Counting the levels of a Jaffe halo

In the continuum in three dimensions, H = −½∇² + V(r) (ħ = 1, unit mass), with V(r) = −2 ln(1 + 1/r). For E = −0.04, −0.07 and −0.14, limit the number N(ℓ) of levels below E with angular momentum ℓ, and the total Σ(2ℓ + 1)N(ℓ).

Limits and their constants are rounded outwards to the digits shown (lower ones down, upper ones up), before being turned into whole counts. The tables' limits and the percentages come from the printed numbers.

In t = ln r, N(ℓ) counts the levels of −d²/dt² − q below −λ², where λ = ℓ + ½ and q = r²(E − V)/0.5. At E = −0.04, q = 4r² ln(1/r + 1) − 0.08r², which peaks at r ≈ 25 and vanishes at 49.5. As q ≤ 48.06 ≤ 7.5², only ℓ ≤ 6 can count (Hardy). Each nodal interval needs its own share of ∫q₊^p dt, where q₊ = max(q, 0) (Bargmann for p = 1, otherwise Glaser–Martin–Grosse–Thirring):
∫q₊ dt ≈ 91.159, times 1/2, gives N ≤ 45.58/λ
∫q₊² dt ≈ 2982.4, times 3/16, gives N ≤ 559.2/λ³
∫q₊⁴ dt ≈ 4758000, times 945/8192, gives N ≤ 548900/λ⁷
∫√q₊ dt ≈ 19.633, times 2/π, gives N ≤ 12.50, as V is monotonic (Calogero–Cohn)
Solvable wells in t, with y ∝ r^b, give both limits. Morse's c + A(2y − y²) has ⌈(√A − √(λ² − c))/|b| − ½⌉ levels. A negative count means none. Interval arithmetic proves:
(a) Aimed at ℓ = 0, y = r/25 allows q ≥ −2 + 50(2y − y²), so N ≥ ⌈6.571 − √(λ² + 2)⌉.
(b) Aimed at ℓ = 0, y = r/25 allows q ≤ 0.06 + 48(2y − y²), so N ≤ ⌈6.429 − √(λ² − 0.06)⌉.
The table has the three integral limits that depend on λ, which are to be rounded down, and the lettered ones, which are to be rounded up. Then come the range that all the limits prove, Calogero and Cohn's included, and the true N from a validated node count.
ℓ | p=1 | p=2 | p=4 | (a) | (b) | proved | N
0 | 91.2 | 4480 | 70300000 | 5.07 | 5.994 | 6 | 6
1 | 30.4 | 166 | 32200 | 4.50 | 4.95 | 5 | 5
2 | 18.3 | 35.8 | 900 | 3.69 | 3.95 | 4 | 4
3 | 13.1 | 13.1 | 85.4 | 2.79 | 2.94 | 3 | 3
4 | 10.2 | 6.14 | 14.7 | 1.85 | 1.94 | 2 | 2
5 | 8.29 | 3.37 | 3.61 | 0.89 | 0.94 | 1 | 1
6 | 7.02 | 2.04 | 1.12 | −0.09 | −0.06 | 0 | 0
The total is exactly 6 + 15 + 20 + 21 + 18 + 11 = 91. For ℓ ≤ 6, Bargmann alone allows 631, and all the integrals 292. Numerically, as λ rises from ½, N drops at λ ≈ 1.06, 2.22, 3.31, 4.36, 5.40 and 6.42. These have Σλ ≈ 22.77 and Σλ³ ≈ 553.4, which are 50% and 99% of their Lieb–Thirring limits, 45.58 and 559.2.

At E = −0.07, q = 4r² ln(1/r + 1) − 0.14r², which peaks at r ≈ 14 and vanishes at 28.1. As q ≤ 26.67 ≤ 5.5², only ℓ ≤ 4 can count. The integrals are about 49.409, 901.22, 443880 and 14.217, so N ≤ 24.71/λ, 169.0/λ³, 51210/λ⁷ and 9.06.
(a) Aimed at ℓ = 0, y = r/14 allows q ≥ −1.71 + 28(2y − y²), so N ≥ ⌈4.791 − √(λ² + 1.71)⌉.
(b) Aimed at ℓ = 0, y = r/15 allows q ≤ 28(2y − y²), so N ≤ ⌈4.792 − λ⌉.
ℓ | p=1 | p=2 | p=4 | (a) | (b) | proved | N
0 | 49.5 | 1360 | 6560000 | 3.39 | 4.30 | 4–5 | 4
1 | 16.5 | 50.1 | 3000 | 2.80 | 3.30 | 3–4 | 3
2 | 9.89 | 10.9 | 83.91 | 1.96 | 2.30 | 2–3 | 3
3 | 7.06 | 3.95 | 7.96 | 1.05 | 1.30 | 2 | 2
4 | 5.50 | 1.86 | 1.38 | 0.10 | 0.30 | 1 | 1
The total, 51, is bracketed by 4 + 9 + 10 + 14 + 9 = 46 and 5 + 12 + 15 + 14 + 9 = 55.

At E = −0.14, q = 4r² ln(1/r + 1) − 0.28r², which peaks at r ≈ 7.1 and vanishes at 13.8. As q ≤ 12.46 ≤ 4.5², only ℓ ≤ 3 can count. The integrals are about 22.195, 190.08, 20509 and 9.3114, so N ≤ 11.10/λ, 35.64/λ³, 2366/λ⁷ and 5.93.
(a) Aimed at ℓ = 2, y = r/7.1 allows q ≥ −2.55 + 15(2y − y²), so N ≥ ⌈3.372 − √(λ² + 2.55)⌉.
(b) Aimed at ℓ = 0, y = (r/7.6)^(5/4) allows q ≥ −0.02 + 12(2y − y²), so N ≥ ⌈2.271 − 4√(λ² + 0.02)/5⌉.
(c) Aimed at ℓ = 0, y = r/7.1 allows q ≤ 13(2y − y²), so N ≤ ⌈3.106 − λ⌉.
ℓ | p=1 | p=2 | p=4 | (a) | (b) | (c) | proved | N
0 | 22.2 | 286 | 303000 | 1.69 | 1.85 | 2.61 | 2–3 | 3
1 | 7.40 | 10.6 | 139 | 1.18 | 1.06 | 1.61 | 2 | 2
2 | 4.44 | 2.29 | 3.88 | 0.40 | 0.26 | 0.61 | 1 | 1
3 | 3.18 | 0.84 | 0.37 | −0.48 | −0.54 | −0.39 | 0 | 0
The total, 14, is bracketed by 2 + 6 + 5 = 13 and 3 + 6 + 5 = 14.